# Onsager's bound, improved by the squares of the random-phase approximation: 8 electrons in 6 orbitals of methoxyamine

Methoxyamine (CH₅NO, SMILES CON). Bond lengths in Å: C–O 1.41; C–H4 1.09. We keep 8 electrons in 6 localized RHF/def2-SVP orbitals, and freeze the other 18. Filled in the mean field: 1 = sp(O), 2 = σ(C–H4), 3 = σ(C–O), 4 = p(O). Empty: 5 = σ*(C–O), 6 = σ*(C–H4). The exchange integrals (pq|pq) listed below are rounded up, to keep the repulsion positive.

H = Σ h_pq E_pq + ½ Σ (pq|rs) (E_pq E_rs − δ_qr E_ps), where E_pq = a†_p↑ a_q↑ + a†_p↓ a_q↓. It is defined by these rounded integrals, in millihartree, with h_pq = h_qp and (pq|rs) = (qp|rs) = (rs|pq). Any others are zero.
h11 = −4711, h22 = −3277, h33 = −4965, h44 = −4447, h55 = −3568, h66 = −2394, h12 = −53, h13 = −339, h15 = 82, h16 = 51, h23 = −155, h25 = −180, h26 = −299, h35 = 598, h36 = −19, h56 = −95
(11|11) = 897, (11|22) = 277, (11|33) = 577, (11|44) = 720, (11|55) = 511, (11|66) = 273, (22|22) = 704, (22|33) = 393, (22|44) = 287, (22|55) = 442, (22|66) = 635, (33|33) = 846, (33|44) = 653, (33|55) = 695, (33|66) = 400, (44|44) = 775, (44|55) = 547, (44|66) = 287, (55|55) = 659, (55|66) = 450, (66|66) = 628
(12|12) = 2, (13|13) = 27, (14|14) = 99, (15|15) = 35, (16|16) = 3, (23|23) = 11, (24|24) = 1, (25|25) = 25, (26|26) = 153, (34|34) = 64, (35|35) = 176, (36|36) = 12, (45|45) = 26, (46|46) = 1, (56|56) = 26
(11|12) = 9, (11|13) = 21, (11|15) = 33, (11|16) = −22, (11|23) = 9, (11|25) = 26, (11|26) = 28, (11|35) = −166, (11|36) = −3, (11|56) = 18, (22|12) = −16, (22|13) = 7, (22|15) = −30, (22|16) = 5, (22|23) = 14, (22|25) = 11, (22|26) = 1, (22|35) = 77, (22|36) = 21, (22|56) = 17, (33|12) = 7, (33|13) = 27, (33|15) = −48, (33|16) = −5, (33|23) = 13, (33|25) = 36, (33|26) = 86, (33|35) = −111, (33|36) = −3, (33|56) = 19, (44|12) = 7, (44|13) = 31, (44|15) = −2, (44|16) = −13, (44|23) = 4, (44|25) = 27, (44|26) = 40, (44|35) = −174, (44|36) = −6, (44|56) = 16, (55|12) = 2, (55|13) = 11, (55|15) = −41, (55|16) = −3, (55|23) = 11, (55|25) = 24, (55|26) = 106, (55|35) = −28, (55|36) = −2, (55|56) = 9, (66|12) = −13, (66|13) = 2, (66|15) = −32, (66|16) = 7, (66|23) = 9, (66|25) = 6, (66|26) = −1, (66|35) = 82, (66|36) = 15, (66|56) = 9
(12|26) = 3, (12|35) = −4, (12|36) = −2, (12|56) = −2, (13|15) = −21, (13|16) = −3, (13|23) = 5, (13|25) = 4, (13|26) = −5, (13|35) = −23, (13|36) = 3, (13|56) = 6, (14|34) = 45, (14|45) = −20, (14|46) = −3, (15|23) = −3, (15|25) = −1, (15|26) = −13, (15|35) = −12, (15|56) = −1, (16|23) = −2, (16|25) = −3, (16|26) = −5, (16|35) = 7, (16|36) = −2, (16|56) = −3, (23|25) = 14, (23|26) = 7, (23|35) = 7, (23|36) = 9, (23|56) = 13, (24|45) = 1, (25|26) = 7, (25|35) = −4, (25|36) = 12, (25|56) = 21, (26|35) = 35, (26|36) = −3, (26|56) = −6, (34|45) = −32, (34|46) = −2, (35|36) = 7, (35|56) = −7, (36|56) = 15, (45|46) = 2

Proved bounds are rounded outwards, the gaps between them come from the printed numbers, and a number after “at most” is rounded up. Means, estimates and other approximate numbers below are rounded one at a time, so a list of them can miss its exact total in the last digit, and one that shows as zero may just be small. The bounds and gains that are used to compare choices come from unrounded coefficients, so a proof with rounded ones can differ from them. Choices that are combined are tuned again together, so their gains do not simply add.

The aim is to bound the lowest energy E of 8 electrons from below, by writing H as nonnegative operators plus a one-electron operator. Write E12 for E_pq with p = 1 and q = 2, n1 = E11, T12 = E12 + E21 and |A|² = A†A.

## The repulsion as a sum of squares

Measure the densities from their mean-field values: δn1 = n1 − 2, δn2 = n2 − 2, δn3 = n3 − 2, δn4 = n4 − 2, δn5 = n5 and δn6 = n6. Let X_pq be δn_p for p = q and T_pq for p < q, and W = ½ Σ (pq|rs) X_pq X_rs, summed over p ≤ q and r ≤ s. Then H − W = Σ h_pq E_pq + J − S. Here J is the mean field's Hartree potential less its Hartree energy, and S = ½ Σ (pr|rq) E_pq is the self-interaction:
J = −18072 + 4942 n1 + 3322 n2 + 4938 n3 + 4870 n4 + 4390 n5 + 3190 n6 + 14 T12 + 172 T13 − 94 T15 − 70 T16 + 80 T23 + 200 T25 + 310 T26 − 748 T35 + 18 T36 + 140 T56
S = 531.5 n1 + 448 n2 + 568 n3 + 483 n4 + 473.5 n5 + 411.5 n6 − 4 T12 + 39.5 T13 − 27 T15 − 6.5 T16 + 10 T23 + 18.5 T25 + 15 T26 − 81.5 T35 + 3.5 T36 + 17 T56

Completing the square in each X in turn (a Cholesky factorization) writes W as a sum of squares of Hermitian operators, whose weights are all positive: δn1 449, δn2 309, δn3 200, δn4 60, δn5 29, δn6 23, T12 0.58, T13 12, T14 50, T15 2.4, T16 0.76, T23 3.5, T24 0.50, T25 2.3, T26 36, T34 22, T35 17, T36 0.99, T45 4.5, T46 0.39, T56 0.98. Dropping W, as Onsager did, leaves
H ≥ −18072 − 300.5 n1 − 403 n2 − 595 n3 − 60 n4 + 348.5 n5 + 384.5 n6 − 35 T12 − 206.5 T13 + 15 T15 − 12.5 T16 − 85 T23 + 1.5 T25 − 4 T26 − 68.5 T35 − 4.5 T36 + 28 T56
A one-electron operator is least when the lowest eigenvectors of its matrix are filled with two electrons each. Its eigenvalues, rounded down, are −729.9, −377.8, −197.8, −60, 338.5 and 401.2, so E ≥ −18072 − 2·729.9 − 2·377.8 − 2·197.8 − 2·60 = −20803. Here and below, weights and slacks are shown rounded, but the weights' signs and the bounds on the eigenvalues were checked in exact arithmetic.

## A trial state

H is small enough to diagonalize numerically, so we use the ground state and its energy to choose a short trial state, allowing up to seven configurations and 26 determinants in all. For an upper bound, mix these configurations, where |↑2↓220⟩ means a†_1↑ a†_2↑ a†_2↓ a†_3↓ a†_4↑ a†_4↓ a†_5↑ a†_5↓ acting on the vacuum, and so on:
φ1 = |222200⟩
φ2 = |220220⟩
φ3 = |202202⟩
φ4 = |2↑↑2↓↓⟩ − 2|2↑↓2↑↓⟩ + |2↑↓2↓↑⟩ + |2↓↑2↑↓⟩ − 2|2↓↑2↓↑⟩ + |2↓↓2↑↑⟩
φ5 = |↑2↓220⟩ − |↓2↑220⟩
φ6 = |022220⟩
φ7 = |↑↑22↓↓⟩ + |↑↓22↑↓⟩ − 2|↑↓22↓↑⟩ − 2|↓↑22↑↓⟩ + |↓↑22↓↑⟩ + |↓↓22↑↑⟩
The determinant |222200⟩ has the energy −2·4711 − 2·3277 − 2·4965 − 2·4447 + 897 + 704 + 846 + 775 + 4·277 + 4·577 + 4·720 + 4·393 + 4·287 + 4·653 − 2·2 − 2·27 − 2·99 − 2·11 − 2·1 − 2·64 = −20358. By the Slater–Condon rules, the lower triangle of ⟨φi|H + 20358|φj⟩ is
φ1: 0
φ2: 176, 2147
φ3: 153, 0, 1698
φ4: 210, 132, 132, 24216
φ5: 24, −506, 0, 66, 3902
φ6: 35, 27, 0, 0, −494, 2290
φ7: 78, 0, 66, −2832, 132, 66, 21792
Take ψ = 200 φ1 − 17 φ2 − 18 φ3 − 2 φ4 − 4 φ5 − 4 φ6 − φ7. Then ⟨ψ|H + 20358|ψ⟩ = −1272421 and ⟨ψ|ψ⟩ = 40721, so E ≤ −20358 − 1272421/40721 ≤ −20389.2.

## Where the slack is

Dropping W treats every X as if it could stay at zero. But in |222200⟩ a transition density T_ia, from an orbital i to an emptier orbital a, has ⟨T_ia²⟩ = n_i − n_a, so the loss should be near ½ Σ (n_i − n_a)(ia|ia) = 35 + 3 + 25 + 153 + 176 + 12 + 26 + 1 = 431. The bounds are in fact about 413.8 apart, of which ⟨W⟩ in ψ is 371.6, and 42.2 is the one-electron operator's mean in ψ above its minimum.

## Squares that nearly vanish on the ground state

The de-excitation E_ia gives zero on the mean-field state, so a square built around it wastes little. With a little T_ia added, w E_ia + c T_ia = (w + c) E_ia + c E_ai has the form of an annihilation operator of the random-phase approximation. For any C = Σ c_pq X_pq and w > 0,
|w E_ia + C|²/w = w E_ai E_ia + ½ (T_ia C + C T_ia) + C²/w + ½ [E_ai − E_ia, C].
The two middle terms come out of W. The commutator is a one-electron operator, by [E_pq, E_rs] = δ_qr E_ps − δ_ps E_rq. The first term has to be paid for by the gap between the two orbitals' levels, which are the coefficients of n_i and n_a in the bound on H above. The operator E_ai E_ia is at most 2, and vanishes if a is empty or i is full, so for any split w = u + v with u, v ≥ 0,
2u (2 − n_i) + 2v n_a − w E_ai E_ia ≥ 0.
Subtracting this from H raises level i by 2u and lowers level a by 2v. For an estimate take C = c T_ia alone. It uses up the term ½ K T_ia² of W, where K = (ia|ia), when c + c²/w = K/2, and its commutator c (n_a − n_i) then gains c for each electron that i has more than a. The levels meet when 2w + 2c reaches their gap Δ, which gives c = KΔ/(2K + 2Δ).

| excitation i → a | K | Δ | c | w | estimated gain |
| --- | --- | --- | --- | --- | --- |
| 1 → 5 | 35 | 649 | 16.6 | 308 | 33 |
| 1 → 6 | 3 | 685 | 1.5 | 341 | 3 |
| 2 → 5 | 25 | 751.5 | 12 | 364 | 24 |
| 2 → 6 | 153 | 787.5 | 64 | 330 | 128 |
| 3 → 5 | 176 | 943.5 | 74 | 398 | 148 |
| 3 → 6 | 12 | 979.5 | 6 | 484 | 12 |
| 4 → 5 | 26 | 408.5 | 12 | 192 | 24 |
| 4 → 6 | 1 | 444.5 | 0.5 | 222 | 1 |

Excitations that share an orbital have to share its distance from the Fermi level, so begin with the best set that share none, leaving out any that gains under a tenth as much as the largest. That is 2 → 6 and 3 → 5, for an estimated gain of 276. Once T_ia² is used up, W can stay positive only if its other terms with T_ia go too. So each further X_pq enters C with about (ia|pq)/(1 + 2c/w), less whatever any other squares already take of that coupling. Since all the levels have to fit around one Fermi level, we take w and its split into u and v from a numerical optimization of every coefficient, and then tune them to suit this rule for C.

For 2 → 6 take u = 220 and v = 67:
880 − 440 n2 + 134 n6 − 287 E62E26 ≥ 0
|287 E26 + C26|²/287 ≥ 0, with C26 = 62.4 T26 + 26.2 δn1 − 2.4 δn2 + 64.5 δn3 + 34.9 δn4 + 75.2 δn5 − 4 δn6 + 2.3 T12 − 2.6 T13 − 8.6 T15 − 3.8 T16 + 4.6 T23 + 5.1 T25 + 13.1 T35 − 2.4 T36 − 3.9 T56
½ [E62 − E26, C26] = −62.4 n2 + 62.4 n6 + 1.9 T12 + 1.15 T16 + 1.2 T23 + 1.95 T25 + 0.8 T26 + 2.3 T36 + 2.55 T56

For 3 → 5 take u = 220 and v = 0:
880 − 440 n3 − 220 E53E35 ≥ 0
|220 E35 + C35|²/220 ≥ 0, with C35 = 66.9 T35 − 104.7 δn1 + 48 δn2 − 72.7 δn3 − 110.1 δn4 − 21.7 δn5 + 51.2 δn6 − 2.6 T12 − 14.1 T13 − 7 T15 + 4.6 T16 + 4.1 T23 − 2.8 T25 + 10.1 T26 + 4.5 T36 − 4.1 T56
½ [E53 − E35, C35] = −66.9 n3 + 66.9 n5 + 3.5 T13 − 7.05 T15 + 1.4 T23 + 2.05 T25 − 25.5 T35 + 2.05 T36 + 2.25 T56

Subtract all these nonnegative operators from H. An exact Cholesky factorization confirms that what remains of W is still a sum of squares. Its terms in the T_ia² are roughly
17 T15² + 1.4 T16² + 12 T25² + 0.069 T26² + 0.16 T35² + 5.9 T36² + 13 T45² + 0.50 T46²
Dropping it leaves
H ≥ −19832 − 300.5 n1 + 99.4 n2 − 88.1 n3 − 60 n4 + 281.6 n5 + 188.1 n6 − 36.9 T12 − 210 T13 + 22.05 T15 − 13.65 T16 − 87.6 T23 − 2.5 T25 − 4.8 T26 − 43 T35 − 8.85 T36 + 23.2 T56
Its eigenvalues, rounded down, are −441.3, −60, 4.2, 137.1, 184.3 and 296.1, so E ≥ −19832 − 2·441.3 − 2·60 + 2·4.2 + 2·137.1 = −20552.

The lower bound is at most 162.8 below the upper bound. Evaluating each nonnegative part in ψ shows where that slack lies.

| part | slack |
| --- | --- |
| the bound on E62E26 | 4.8 |
| the square for 2 → 6 | 7.1 |
| the bound on E53E35 | 3.4 |
| the square for 3 → 5 | 17.1 |
| what remains of W | 102.1 |
| the one-electron part | 28.2 |
| rounding of the total and of the rows above | 0.1 |

## What to add next

- A square for another excitation takes its exchange integral out of W, but competes for the same gaps.
- The bound on E_ai E_ia is loose when both electrons have moved from i to a. Squares of pair operators can put that slack to use. A plain square leaves a loss of K − 2c = K²/(K + Δ), which is roughly twice the pair's true correlation energy, so they should win back about half of that.
- Any sum q of the δn is an integer, so q(q + 1) ≥ 0 and q(q − 1) ≥ 0. Subtracting a multiple of the first spends some of W to lower those orbitals' levels, and of the second to raise them, which can leave more room for u and v.
- A leftover term in T_ia lets the one-electron part mix i and a without paying any repulsion. Centring the squares on another density adds that density's potential, which can cancel the term.

With every coefficient optimized numerically, the inequalities used so far would give about −20549.4. The table has a selection of candidates. Of the other excitations, we try only the five with the largest estimated gains. The last column is how much each candidate would add to that, optimized in the same way (computed, not proved).

| candidate | evidence | gain |
| --- | --- | --- |
| a square for 1 → 5 | what remains of W's T15² term is 32 in ψ, and level 5 is now 582 above level 1 | 40.0 |
| a square for 1 → 6 | what remains of W's T16² term is 3 in ψ, and level 6 is now 489 above level 1 | 3.9 |
| a square for 2 → 5 | what remains of W's T25² term is 24 in ψ, and level 5 is now 182 above level 2 | 14.8 |
| a square for 3 → 6 | what remains of W's T36² term is 12 in ψ, and level 6 is now 276 above level 3 | 9.8 |
| a square for 4 → 5 | what remains of W's T45² term is 26 in ψ, and level 5 is now 342 above level 4 | 29.5 |
| pair squares for 2 → 6 | ½ K²/(K + Δ) ≈ 12.4 | 10.7 |
| pair squares for 3 → 5 | ½ K²/(K + Δ) ≈ 13.8 | 17.6 |
| a downward shift of levels 2 and 6 | now at 99 and 188 | 0.0 |
| an upward shift of levels 2 and 6 | now at 99 and 188 | 0.0 |
| new centres | T35 has the coefficient −43, and level 5 is now 370 above level 3 | 23.3 |

Go through the best candidates in order of gain, keeping each that still adds enough to those already kept, up to three now and two more in a second and last round. What counts as enough is set afresh in each round, from its best gain and the distance to the upper bound. Take a square for 1 → 5, a square for 4 → 5 and new centres, for a bound of about −20471.7.

After that the others would add: a square for 1 → 6, 2.8; a square for 2 → 5, 15.8; a square for 3 → 6, 7.6; pair squares for 2 → 6, 10.8; pair squares for 3 → 5, 13.2; a downward shift of levels 2 and 6, 0.0; an upward shift of levels 2 and 6, 0.0.

Take a square for 2 → 5 and pair squares for 3 → 5 as well, for a bound of about −20442.4.

## The improved proof

Start again from Onsager's form of H, with new weights and with operators D in place of the C. The weights are found as before, and the D follow the same rule as the C. With that rule and the rounding, the proof can fall short of the optimized bound.

With the pair operator P_p = a_p↓ a_p↑, the bound on E_ai E_ia still holds after subtracting 2u |P_i†|² + 2v |P_a|². Put in their place 2u |P_i† + t P_a†|² + 2v |P_a + t P_i|², which nearly vanish if −t is near the amplitude for moving the pair from i to a. Since 2 (P_a†P_i + P_i†P_a) = T_ia² − 2 E_ai E_ia + n_a − n_i, 2|P_i|² ≤ n_i and 2|P_a†|² ≤ 2 − n_a, that gives
2u (2 − n_i) + 2v n_a + ½ s (T_ia² + n_a − n_i) + u t² (2 − n_a) + v t² n_i − w E_ai E_ia ≥ 0,
where s = 2 (u + v) t and w = u + v + s. We round u t² and v t² up.

For 2 → 6 take u = 202 and v = 46:
808 − 404 n2 + 92 n6 − 248 E62E26 ≥ 0
|248 E26 + D26|²/248 ≥ 0, with D26 = 60.8 T26 + 26.9 δn1 − 3.7 δn2 + 61.4 δn3 + 34.5 δn4 + 71.4 δn5 − 5.3 δn6 + 2.2 T12 − 2.9 T13 − 5.9 T15 − 3.6 T16 + 4.1 T23 + 4.2 T25 + 11 T35 − 2.5 T36 − 4.1 T56
½ [E62 − E26, D26] = −60.8 n2 + 60.8 n6 + 1.8 T12 + 1.1 T16 + 1.25 T23 + 2.05 T25 + 0.8 T26 + 2.05 T36 + 2.1 T56

For 3 → 5 take u = 259, v = 0 and s = 66, so that t ≈ 0.13:
1044.6 − 551 n3 + 28.7 n5 + 33 T35² − 325 E53E35 ≥ 0
|325 E35 + D35|²/325 ≥ 0, with D35 = 47.4 T35 − 129.3 δn1 + 59.3 δn2 − 91 δn3 − 136.9 δn4 − 27.3 δn5 + 63.1 δn6 − 3.2 T12 − 18.1 T13 − 6.6 T15 + 5.6 T16 + 5.2 T23 − 3 T25 + 14.4 T26 + 5.7 T36 − 5 T56
½ [E53 − E35, D35] = −47.4 n3 + 47.4 n5 + 3.3 T13 − 9.05 T15 + 1.5 T23 + 2.6 T25 − 31.85 T35 + 2.5 T36 + 2.85 T56

For 1 → 5 take u = 118 and v = 0:
472 − 236 n1 − 118 E51E15 ≥ 0
|118 E15 + D15|²/118 ≥ 0, with D15 = 15.2 T15 + 23.2 δn1 − 22 δn2 − 38.6 δn3 − 4.6 δn4 − 30.6 δn5 − 23.6 δn6 − 17.4 T13 − 2 T23 − 0.5 T25 − 2.8 T26 − 2.4 T35 + 0.1 T36 − T56
½ [E51 − E15, D15] = −15.2 n1 + 15.2 n5 + 0.25 T12 + 1.2 T13 + 26.9 T15 + 0.5 T16 − 8.7 T35

For 4 → 5 take u = 141 and v = 0:
564 − 282 n4 − 141 E54E45 ≥ 0
|141 E45 + D45|²/141 ≥ 0, with D45 = 11.9 T45 − 17.1 T14 + 0.9 T24 − 27.4 T34 + 1.7 T46
½ [E54 − E45, D45] = −11.9 n4 + 11.9 n5 − 8.55 T15 + 0.45 T25 − 13.7 T35 + 0.85 T56

For 2 → 5 take u = 39 and v = 0:
156 − 78 n2 − 39 E52E25 ≥ 0
|39 E25 + D25|²/39 ≥ 0, with D25 = 9.8 T25 + 15.2 δn1 + 8 δn2 + 21.2 δn3 + 15.4 δn4 + 13.8 δn5 + 4.7 δn6 − 0.1 T12 + 2.4 T13 − 0.2 T15 − 1.8 T16 + 9.2 T23 + 0.7 T26 − 0.4 T35 + 8.1 T36 + 14 T56
½ [E52 − E25, D25] = −9.8 n2 + 9.8 n5 + 0.1 T12 − 0.05 T15 + 0.2 T23 − 2.9 T25 − 7 T26 + 4.6 T35 + 0.35 T56

To recentre, replace each X by X − x in the D and in what remains of W, and each E_ia in its square by E_ia − x_ia/2. These squares stay nonnegative, and the commutators don't change. The x are tuned numerically along with the weights, and x_ia tends to have the opposite sign to the leftover coefficient of T_ia:
−0.02 for δn1, −0.04 for δn2, −0.04 for δn3, 0.06 for δn5, 0.04 for δn6, −0.04 for T12, 0.06 for T13, −0.02 for T15, 0.14 for T16, 0.08 for T23, 0.02 for T25, −0.02 for T26, 0.04 for T35, 0.08 for T36, −0.08 for T56
The old squares minus the new ones is linear in the X, and joins the one-electron part. It is Σ (pq|rs) x_pq (X_rs − ½ x_rs) + ½ Σ (w − 2s) x_ia (T_ia − ½ x_ia). That comes to
70.8625 − 21 n1 + 9.58 n2 − 7.96 n3 − 16.56 n4 + 0.06 n5 + 12.14 n6 − 0.52 T12 − 4.82 T15 + 1.02 T16 + 0.82 T23 + 0.11 T25 − 1.78 T26 + 18.08 T35 + 0.86 T36 − 0.44 T56

Subtract all these nonnegative operators from H. An exact Cholesky factorization confirms that what remains of W is still a sum of squares. Its terms in the T_ia² are roughly
0.067 T15² + 1.3 T16² + 0.14 T25² + 0.077 T26² + 0.15 T35² + 4.2 T36² + 0.096 T45² + 0.48 T46²
Dropping it leaves
H ≥ −21045.7375 − 70.3 n1 + 159.18 n2 − 4.56 n3 + 217.34 n4 + 235.56 n5 + 243.84 n6 − 37.67 T12 − 211 T13 + 0.93 T15 − 13.08 T16 − 87.13 T23 − 0.59 T25 + 0.42 T26 − 0.77 T35 − 8.19 T36 + 21.41 T56
Its eigenvalues, rounded down, are −268.6, 135.1, 217, 217.3, 218.2 and 261.8, so E ≥ −21045.7375 − 2·268.6 + 2·135.1 + 2·217 + 2·217.3 = −20444.1375.

The lower bound is at most 55.0 below the upper bound. Evaluating each nonnegative part in ψ shows where that slack lies.

| part | slack |
| --- | --- |
| the bound on E62E26 | 4.1 |
| the square for 2 → 6 | 9.1 |
| the bound on E53E35 | 1.5 |
| the square for 3 → 5 | 2.9 |
| the bound on E51E15 | 0.2 |
| the square for 1 → 5 | 2.9 |
| the bound on E54E45 | 0.0 |
| the square for 4 → 5 | 2.1 |
| the bound on E52E25 | 1.4 |
| the square for 2 → 5 | 8.5 |
| what remains of W | 16.4 |
| the one-electron part | 5.7 |
| rounding of the total and of the rows above | 0.2 |

## Result

So, rounding outwards, −20444.2 ≤ E ≤ −20389.2 is proved for this Hamiltonian. The window is 55.0 millihartree wide, against the 31.2 by which the upper bound lies below the mean-field determinant. Diagonalizing in floating point gives E ≈ −20390.8, which isn't part of the proof.

# The same method for 8 electrons in 6 orbitals of methoxyamine with its C–O bond stretched to 3.00 Å

Methoxyamine (CH₅NO, SMILES CON), with its C–O bond stretched from 1.41 to 3.00 Å. Bond lengths in Å: C–H4 1.09. We keep 8 electrons in 6 localized RHF/def2-SVP orbitals, and freeze the other 18. Filled in the mean field: 1 = s(O), 2 = σ(C–H4), 3 = σ(C–O), 4 = p(O). Empty: 5 = σ*(C–O), 6 = σ*(C–H4). The exchange integrals (pq|pq) listed below are rounded up, to keep the repulsion positive.

H = Σ h_pq E_pq + ½ Σ (pq|rs) (E_pq E_rs − δ_qr E_ps), where E_pq = a†_p↑ a_q↑ + a†_p↓ a_q↓. It is defined by these rounded integrals, in units of 5 millihartree, with h_pq = h_qp and (pq|rs) = (qp|rs) = (rs|pq). Any others are zero.
h11 = −903, h22 = −518, h33 = −676, h44 = −791, h55 = −547, h66 = −338, h13 = −15, h15 = 8, h23 = −9, h25 = −11, h26 = −24, h35 = 147, h36 = 10, h56 = −27
(11|11) = 168, (11|22) = 34, (11|33) = 111, (11|44) = 149, (11|55) = 74, (11|66) = 33, (22|22) = 142, (22|33) = 50, (22|44) = 32, (22|55) = 77, (22|66) = 127, (33|33) = 98, (33|44) = 106, (33|55) = 79, (33|66) = 49, (44|44) = 157, (44|55) = 71, (44|66) = 32, (55|55) = 90, (55|66) = 75, (66|66) = 125
(13|13) = 18, (14|14) = 28, (15|15) = 9, (16|16) = 1, (23|23) = 3, (25|25) = 6, (26|26) = 31, (34|34) = 6, (35|35) = 36, (36|36) = 2, (45|45) = 3, (56|56) = 5
(11|13) = −3, (11|15) = 2, (11|16) = 1, (11|23) = 2, (11|25) = 2, (11|26) = 2, (11|35) = −48, (11|36) = −4, (11|56) = 4, (22|13) = 2, (22|15) = −2, (22|23) = −2, (22|25) = −1, (22|26) = 2, (22|35) = 25, (22|36) = 5, (22|56) = −1, (33|13) = 4, (33|15) = −3, (33|23) = 2, (33|25) = 2, (33|26) = 7, (33|35) = −25, (33|36) = −2, (33|56) = 3, (44|23) = 2, (44|25) = 2, (44|26) = 2, (44|35) = −45, (44|36) = −4, (44|56) = 4, (55|13) = 3, (55|15) = −3, (55|23) = 2, (55|25) = 2, (55|26) = 17, (55|35) = 6, (66|13) = 2, (66|15) = −2, (66|23) = −2, (66|25) = −1, (66|26) = −3, (66|35) = 24, (66|36) = 5, (66|56) = −2
(13|15) = −12, (13|16) = −1, (14|34) = 1, (14|45) = −1, (15|16) = 1, (15|26) = −1, (15|35) = −1, (23|25) = 3, (23|26) = 3, (23|36) = 1, (23|56) = 2, (25|26) = 1, (25|36) = 2, (25|56) = 4, (26|35) = 8, (26|36) = −2, (26|56) = −1, (34|45) = −4, (35|36) = 3, (35|56) = −2, (36|56) = 2

The aim is to bound the lowest energy E of 8 electrons from below, by writing H as nonnegative operators plus a one-electron operator.

## The repulsion as a sum of squares

Measure the densities from their mean-field values: δn1 = n1 − 2, δn2 = n2 − 2, δn3 = n3 − 2, δn4 = n4 − 2, δn5 = n5 and δn6 = n6. Then H − W = Σ h_pq E_pq + J − S.
J = −3058 + 924 n1 + 516 n2 + 730 n3 + 888 n4 + 602 n5 + 482 n6 + 6 T13 − 6 T15 + 2 T16 + 8 T23 + 10 T25 + 26 T26 − 186 T35 − 10 T36 + 20 T56
S = 112 n1 + 91 n2 + 81.5 n3 + 97 n4 + 74.5 n5 + 82 n6 + 0.5 T13 − T15 + 0.5 T16 − T23 + 2 T26 − 15 T35 + 1.5 T36 + 1.5 T56

Completing the square in each X in turn (a Cholesky factorization) writes W as a sum of squares of Hermitian operators, whose weights are all positive: δn1 84, δn2 68, δn3 9.5, δn4 11, δn5 6.4, δn6 5.2, T13 8.0, T14 14, T15 0.49, T16 0.40, T23 1.4, T25 1.5, T26 6.7, T34 3.0, T35 1.3, T36 0.26, T45 0.16, T56 0.54. Dropping W, as Onsager did, leaves
H ≥ −3058 − 91 n1 − 93 n2 − 27.5 n3 − 19.5 n5 + 62 n6 − 9.5 T13 + 3 T15 + 1.5 T16 − T25 − 24 T35 − 1.5 T36 − 8.5 T56
Its eigenvalues, rounded down, are −93.02, −92.41, −47.64, 0, 1.15 and 62.89, so E ≥ −3058 − 2·93.02 − 2·92.41 − 2·47.64 = −3524.14.

## A trial state

H is small enough to diagonalize numerically, so we use the ground state and its energy to choose a short trial state, allowing up to seven configurations and 26 determinants in all. For an upper bound, mix these configurations, where |22↑2↓0⟩ means a†_1↑ a†_1↓ a†_2↑ a†_2↓ a†_3↑ a†_4↑ a†_4↓ a†_5↓ acting on the vacuum, and so on:
φ1 = |222200⟩
φ2 = |220220⟩
φ3 = |22↑2↓0⟩ − |22↓2↑0⟩
φ4 = |202202⟩
φ5 = |2202↑↓⟩ − |2202↓↑⟩
φ6 = |200222⟩
φ7 = |2↑↓2↑↓⟩ − |2↑↓2↓↑⟩ − |2↓↑2↑↓⟩ + |2↓↑2↓↑⟩
The determinant |222200⟩ has the energy −2·903 − 2·518 − 2·676 − 2·791 + 168 + 142 + 98 + 157 + 4·34 + 4·111 + 4·149 + 4·50 + 4·32 + 4·106 − 2·18 − 2·28 − 2·3 − 2·6 = −3393. By the Slater–Condon rules, the lower triangle of ⟨φi|H + 3393|φj⟩ is
φ1: 0
φ2: 36, 88
φ3: −2, 60, 130
φ4: 31, 0, 0, 335
φ5: 6, −30, 0, 0, 426
φ6: 0, 31, 0, 36, −2, 419
φ7: −20, −8, −24, −8, −8, −20, 670
Take ψ = 100 φ1 − 45 φ2 + 17 φ3 − 9 φ4 − 4 φ5 + 4 φ6 + 3 φ7. Then ⟨ψ|H + 3393|ψ⟩ = −257377 and ⟨ψ|ψ⟩ = 12768, so E ≤ −3393 − 257377/12768 ≤ −3413.15.

## Where the slack is

Dropping W treats every X as if it could stay at zero. But in |222200⟩ a transition density T_ia, from an orbital i to an emptier orbital a, has ⟨T_ia²⟩ = n_i − n_a, so the loss should be near ½ Σ (n_i − n_a)(ia|ia) = 9 + 1 + 6 + 31 + 36 + 2 + 3 = 88. The bounds are in fact about 110.99 apart, of which ⟨W⟩ in ψ is 69.34, and 41.64 is the one-electron operator's mean in ψ above its minimum. Rounding accounts for the remaining 0.01.

## Squares that nearly vanish on the ground state

| excitation i → a | K | Δ | c | w | estimated gain |
| --- | --- | --- | --- | --- | --- |
| 1 → 5 | 9 | 71.5 | 4.0 | 31.8 | 8.0 |
| 1 → 6 | 1 | 153 | 0.5 | 76.0 | 1.0 |
| 2 → 5 | 6 | 73.5 | 2.77 | 34.0 | 5.5 |
| 2 → 6 | 31 | 155 | 12.9 | 64.6 | 25.8 |
| 3 → 5 | 36 | 8 | 3.27 | 0.7 | 6.5 |
| 3 → 6 | 2 | 89.5 | 1.0 | 43.8 | 2.0 |
| 4 → 5 | 3 | −19.5 | none | none | none |

Excitations that share an orbital have to share its distance from the Fermi level, so begin with the best set that share none, leaving out any that gains under a tenth as much as the largest. That is 1 → 5 and 2 → 6, for an estimated gain of 33.8. Once T_ia² is used up, W can stay positive only if its other terms with T_ia go too. So each further X_pq enters C with about (ia|pq)/(1 + 2c/w), less whatever any other squares already take of that coupling.

For 1 → 5 take u = 2 and v = 0:
8 − 4 n1 − 2 E51E15 ≥ 0
|2 E15 + C15|²/2 ≥ 0, with C15 = 2.15 T15 + 0.6 δn1 − 0.6 δn2 − 0.9 δn3 − 0.9 δn5 − 0.6 δn6 − 3.8 T13 + 0.3 T16 − 0.03 T26 − 0.3 T35
½ [E51 − E15, C15] = −2.15 n1 + 2.15 n5 + 0.15 T13 + 0.75 T15 − 1.9 T35 + 0.15 T56

For 2 → 6 take u = 40 and v = 6.3:
160 − 80 n2 + 12.6 n6 − 46.3 E62E26 ≥ 0
|46.3 E26 + C26|²/46.3 ≥ 0, with C26 = 12.24 T26 + 1.3 δn1 + 1.3 δn2 + 4.6 δn3 + 1.3 δn4 + 11.1 δn5 − 2 δn6 − 0.1 T13 − 0.6 T15 + 2 T23 + 0.7 T25 + 5.2 T35 − 1.3 T36 − 0.7 T56
½ [E62 − E26, C26] = −12.24 n2 + 12.24 n6 + 0.65 T23 + 0.35 T25 + 1.65 T26 + T36 + 0.35 T56

Subtract all these nonnegative operators from H. An exact Cholesky factorization confirms that what remains of W is still a sum of squares. Its terms in the T_ia² are roughly
0.031 T15² + 0.46 T16² + 3.0 T25² + 0.024 T26² + 17 T35² + 0.96 T36² + 1.5 T45²
Dropping it leaves
H ≥ −3226 − 84.85 n1 − 0.76 n2 − 27.5 n3 − 21.65 n5 + 37.16 n6 − 9.65 T13 + 2.25 T15 + 1.5 T16 − 0.65 T23 − 1.35 T25 − 1.65 T26 − 22.1 T35 − 2.5 T36 − 9 T56
Its eigenvalues, rounded down, are −86.47, −46.88, −2.4, −0.44, 0 and 38.57, so E ≥ −3226 − 2·86.47 − 2·46.88 − 2·2.4 − 2·0.44 = −3498.38.

The lower bound is at most 85.23 below the upper bound.

| part | slack |
| --- | --- |
| the bound on E51E15 | 0.00 |
| the square for 1 → 5 | 7.74 |
| the bound on E62E26 | 0.93 |
| the square for 2 → 6 | 2.91 |
| what remains of W | 31.36 |
| the one-electron part | 42.27 |
| rounding of the total and of the rows above | 0.02 |

## What to add next

With every coefficient optimized numerically, the inequalities used so far would give about −3497.72. The table has a selection of candidates. The last column is how much each candidate would add to that, optimized in the same way (computed, not proved).

| candidate | evidence | gain |
| --- | --- | --- |
| a square for 1 → 6 | what remains of W's T16² term is 0.9 in ψ, and level 6 is now 122.0 above level 1 | 0.41 |
| a square for 2 → 5 | what remains of W's T25² term is 4.8 in ψ, and level 5 is now 20.9 below level 2 | 0.07 |
| a square for 3 → 5 | what remains of W's T35² term is 11.5 in ψ, and level 5 is now 5.9 above level 3 | 0.33 |
| a square for 3 → 6 | what remains of W's T36² term is 1.6 in ψ, and level 6 is now 64.7 above level 3 | 1.16 |
| a square for 4 → 5 | what remains of W's T45² term is 2.4 in ψ, and level 5 is now 21.7 below level 4 | 0.44 |
| pair squares for 1 → 5 | ½ K²/(K + Δ) ≈ 0.50 | 0.08 |
| pair squares for 2 → 6 | ½ K²/(K + Δ) ≈ 2.58 | 2.41 |
| an upward shift of levels 1 and 5 | now at −84.9 and −21.7 | 1.76 |
| a downward shift of level 4 | now at 0.0 | 11.75 |
| new centres | T35 has the coefficient −22.1, and level 5 is now 5.9 above level 3 | 45.04 |

Take new centres, for a bound of about −3452.68. We also tried a downward shift of level 4 on top of that, but the gain was only 0.20.

After that the others would add: a square for 1 → 6, 0.99; a square for 2 → 5, 3.26; a square for 3 → 5, 9.56; a square for 3 → 6, 1.69; a square for 4 → 5, 1.32; pair squares for 1 → 5, 0.50; pair squares for 2 → 6, 2.26; an upward shift of levels 1 and 5, 0.09; a downward shift of level 4, 0.20.

Take a square for 3 → 5 as well, for a bound of about −3443.12.

## The improved proof

Start again from Onsager's form of H, with new weights and with operators D in place of the C.

For 1 → 5 take u = 22.4 and v = 0:
89.6 − 44.8 n1 − 22.4 E51E15 ≥ 0
|22.4 E15 + D15|²/22.4 ≥ 0, with D15 = 3.83 T15 + 1.2 δn1 − 1.3 δn2 − 2.3 δn3 − 0.2 δn4 − 2.1 δn5 − 1.4 δn6 − 8.9 T13 + 0.7 T16 − 0.22 T26 − 0.47 T35
½ [E51 − E15, D15] = −3.83 n1 + 3.83 n5 + 0.235 T13 + 1.65 T15 − 4.45 T35 + 0.35 T56

For 2 → 6 take u = 20.1 and v = 27.4:
80.4 − 40.2 n2 + 54.8 n6 − 47.5 E62E26 ≥ 0
|47.5 E26 + D26|²/47.5 ≥ 0, with D26 = 12.28 T26 + 2.4 δn1 + 0.7 δn2 + 5.2 δn3 + 2.3 δn4 + 11.1 δn5 − 2.5 δn6 − 0.1 T13 − 0.46 T15 + 2 T23 + 0.7 T25 + 4.45 T35 − 1.4 T36 − 0.6 T56
½ [E62 − E26, D26] = −12.28 n2 + 12.28 n6 + 0.7 T23 + 0.3 T25 + 1.6 T26 + T36 + 0.35 T56

For 3 → 5 take u = 2.4 and v = 0:
9.6 − 4.8 n3 − 2.4 E53E35 ≥ 0
|2.4 E35 + D35|²/2.4 ≥ 0, with D35 = 5.39 T35 − 8.8 δn1 + 4.5 δn2 − 4.7 δn3 − 8.3 δn4 + 0.7 δn5 + 4.4 δn6 − 0.1 T13 − 0.05 T15 − 0.1 T23 + 0.22 T26 + 0.6 T36 − 0.3 T56
½ [E53 − E35, D35] = −5.39 n3 + 5.39 n5 + 0.025 T13 − 0.05 T15 − 0.05 T25 − 2.7 T35 + 0.15 T36 + 0.3 T56

To recentre, replace each X by X − x in the D and in what remains of W, and each E_ia in its square by E_ia − x_ia/2. The x are tuned numerically along with the weights, and x_ia tends to have the opposite sign to the leftover coefficient of T_ia:
−0.02 for δn1, −0.04 for δn2, −0.4 for δn3, −0.18 for δn4, 0.6 for δn5, 0.04 for δn6, 0.14 for T13, 0.14 for T23, −0.06 for T25, −0.06 for T26, −0.12 for T35, 0.26 for T56
The old squares minus the new ones is linear in the X, and joins the one-electron part. It is Σ (pq|rs) x_pq (X_rs − ½ x_rs) + ½ Σ w x_ia (T_ia − ½ x_ia). That comes to
77.78861 − 23.8 n1 + 15.84 n2 − 9.06 n3 − 24.56 n4 + 6.9 n5 + 15.74 n6 + 2.78 T13 − 2.14 T15 − 0.16 T16 + 0.58 T23 + 1.04 T25 + 2.655 T26 + 17.156 T35 + 1.9 T36 − 0.4 T56

Subtract all these nonnegative operators from H. An exact Cholesky factorization confirms that what remains of W is still a sum of squares. Its terms in the T_ia² are roughly
0.0096 T15² + 0.48 T16² + 3.0 T25² + 0.023 T26² + 0.078 T35² + 0.81 T36² + 1.5 T45²
Dropping it leaves
H ≥ −3159.81139 − 66.17 n1 − 24.68 n2 − 26.37 n3 − 24.56 n4 − 21.82 n5 + 10.66 n6 − 6.98 T13 − 0.74 T15 + 1.34 T16 − 0.12 T23 − 0.21 T25 + 1.055 T26 + 0.306 T35 − 0.75 T36 − 9.9 T56
Its eigenvalues, rounded down, are −67.39, −25.27, −24.72, −24.56, −24.54 and 13.52, so E ≥ −3159.81139 − 2·67.39 − 2·25.27 − 2·24.72 − 2·24.56 = −3443.69139.

The lower bound is at most 30.55 below the upper bound.

| part | slack |
| --- | --- |
| the bound on E51E15 | 0.00 |
| the square for 1 → 5 | 2.97 |
| the bound on E62E26 | 1.06 |
| the square for 2 → 6 | 2.56 |
| the bound on E53E35 | 0.80 |
| the square for 3 → 5 | 4.43 |
| what remains of W | 16.45 |
| the one-electron part | 2.27 |
| rounding of the total and of the rows above | 0.01 |

## Result

So, rounding outwards, −3443.70 ≤ E ≤ −3413.15 is proved for this Hamiltonian. The window is 30.55 wide (about 153 millihartree), against the 20.15 by which the upper bound lies below the mean-field determinant. Diagonalizing in floating point gives E ≈ −3414.13, which isn't part of the proof.